A ground-state bootstrap for a spin-½ chain with XX, XZ and Z terms

Each site n ∈ ℤ has a spin ½, with Pauli matrices Xₙ, Yₙ, Zₙ, and

H = Σₙ [XₙXₙ₊₁ − 0.5 XₙZₙ₊₁ + 0.5 Zₙ].

Without a trial state, bound ⟨Xₙ⟩ and the energy per site, e, in every translation-invariant ground state.

Bounds are rounded outwards (lower ones down, upper ones up). Widths and percentages come from the printed bounds.

A ground state is stationary and no local operator A can lower its energy, so ⟨[H, A]⟩ = 0 and ⟨A†[H, A]⟩ ≥ 0. Here

[H, Xₙ] = 2i(0.5Yₙ − 0.5Xₙ₋₁Yₙ),
[H, Yₙ] = 2i(−0.5Xₙ + 0.5Xₙ₋₁Xₙ + Xₙ₋₁Zₙ + ZₙXₙ₊₁ − 0.5ZₙZₙ₊₁),
[H, Zₙ] = 2i(−Xₙ₋₁Yₙ − YₙXₙ₊₁ + 0.5YₙZₙ₊₁).

A semidefinite program over locally translation-invariant density matrices on three spins gives only ⟨Xₙ⟩ ≥ −1. Each line adds one equation, or the real part of one inequality, rescaled and with its strings translated to the origin. It was picked for its gain and brevity, from up to 12 violated ones tried at that step. Its value at the previous optimum and the program's new bound follow.
- A = 2Z₁ + 2iY₁X₂ − Z₁X₂: ⟨24X₁ − 9Z₁ − 36X₁X₂ + 12X₁Z₂ − 16X₁X₃ + 8X₁X₂X₃⟩ ≥ 16 (was −84.00), and now ⟨Xₙ⟩ ≥ −0.390.
- A = 2X₂ − 2iY₂ − X₁Z₂: ⟨10X₁ − 13Z₁ − 22X₁X₂ + 14X₁Z₂ − 2Y₁Y₂ − 8X₁X₃ + 4X₁Z₃ + 2X₁Y₂Y₃ − 4X₁Z₂X₃ + 2X₁Z₂Z₃⟩ ≥ 16 (was 11.40), and now ⟨Xₙ⟩ ≥ −0.310.
- A = Y₁: ⟨X₁ − X₁X₂ − 2X₁Z₂ − 2Z₁X₂ + Z₁Z₂⟩ = 0 (was −0.96), and now ⟨Xₙ⟩ ≥ −0.235.
- A = Z₁Y₂: ⟨Z₁X₂ + 2X₁Y₂Y₃ − 2Z₁Z₂X₃ + Z₁Z₂Z₃⟩ = 0 (was −0.35), and now ⟨Xₙ⟩ ≥ −0.226.

Starting afresh from ⟨Xₙ⟩ ≤ 1:
- A = 2Y₁ − iZ₁ − 2iZ₁X₂: ⟨24X₁ + 4Z₁ + 36X₁X₂ − 9X₁Z₂ + 16X₁X₃ + 8X₁X₂X₃⟩ ≤ −16 (was 84.00), and now ⟨Xₙ⟩ ≤ 0.349.
- A = 2X₁ − iY₁ − Z₁X₂: ⟨2X₁ − 5Z₁ − 5X₁X₂ + 3X₁Z₂ − Y₁Y₂ − 2X₁X₃ + X₁X₂X₃ − 2X₁Z₂X₃⟩ ≥ 4 (was 0.88), and now ⟨Xₙ⟩ ≤ 0.294.
- A = Y₁X₂: ⟨2Z₁ − X₁X₂ + Y₁Y₂ + X₁X₂X₃ + 2X₁Z₂X₃⟩ = 0 (was −1.56), and now ⟨Xₙ⟩ ≤ 0.148.
- A = Y₁: ⟨X₁ − X₁X₂ − 2X₁Z₂ − 2Z₁X₂ + Z₁Z₂⟩ = 0 (was 1.30), and now ⟨Xₙ⟩ ≤ 0.135.

Starting afresh from e ≤ 1.225:
- A = Y₁ + 2iZ₁ − 2Y₁X₂: ⟨24X₁ − 13Z₁ − 36X₁X₂ + 10X₁Z₂ + 4Z₁X₂ − 16X₁X₃ + 8X₁X₂X₃ − 4X₁Z₂X₃⟩ ≥ 16 (was −82.53), and now e ≤ 0.011.
- A = Y₁ + 2iY₁Y₂ + 2iZ₁Z₂: ⟨2X₁ − 9Z₁ − 34X₁X₂ + 22X₁Z₂ − 4Z₁X₂ + 2Z₁Z₂ + 32X₁X₃⟩ ≥ 4 (was −33.11), and now e ≤ −0.251.
- A = X₂ − X₁X₂ + iX₁Y₂: ⟨4X₁ − 7Z₁ − 4X₁X₂ + 8X₁Z₂ − 2Z₁Z₂ + 2X₁Z₂Z₃⟩ ≥ 4 (was −2.90), and now e ≤ −0.304.

The state may be averaged over complex conjugation and over the Pauli strings that commute with H, which settles many equations. With the remaining ones that fit the window (for single strings A within it), and the inequalities of all A on k adjacent spins, the bounds are as follows. Widths are those of e, relative to the estimate |e| ≈ 1.1246 from the trial state below.

spins | k | equations | ⟨Xₙ⟩ | e | width / |e| | time
3 | 2 | 5 | −0.165 to −0.047 | −1.131 to −0.736 | 35% | 0.1 s
4 | 3 | 22 | −0.122 to −0.057 | −1.131 to −0.911 | 20% | 0.7 s
5 | 3 | 92 | −0.122 to −0.0581 | −1.12539 to −0.924 | 18% | 2 s
6 | 3 | 376 | −0.106 to −0.0581 | −1.12539 to −0.977 | 13% | 54 s

A matrix-product state of bond dimension 16 has ⟨Xₙ⟩ = −0.0582 and proves e ≤ −1.1246. On five spins:

conditions | ⟨Xₙ⟩
equations only | −0.906 to 1
equations, k = 1 | −0.214 to 0.072
equations, k = 2 | −0.123 to −0.056
equations, k = 3 | −0.122 to −0.0581
e ≤ −1.1246 only | −0.073 to −0.049
equations, k = 3, e ≤ −1.1246 | −0.0602 to −0.0581

The interval from commutators, of width 0.0639, is 2.7 times wider than the one from the trial energy, of width 0.024. On five spins positivity alone gives e ≥ −1.12574, and commutators raise that to −1.12539, closing about 31% of its gap to −1.1246. Without a trial state, the best bounds are −0.106 ≤ ⟨Xₙ⟩ ≤ −0.0581 and −1.12539 ≤ e ≤ −0.977. They come from the first table's row for six spins. The programs' certificates are not printed.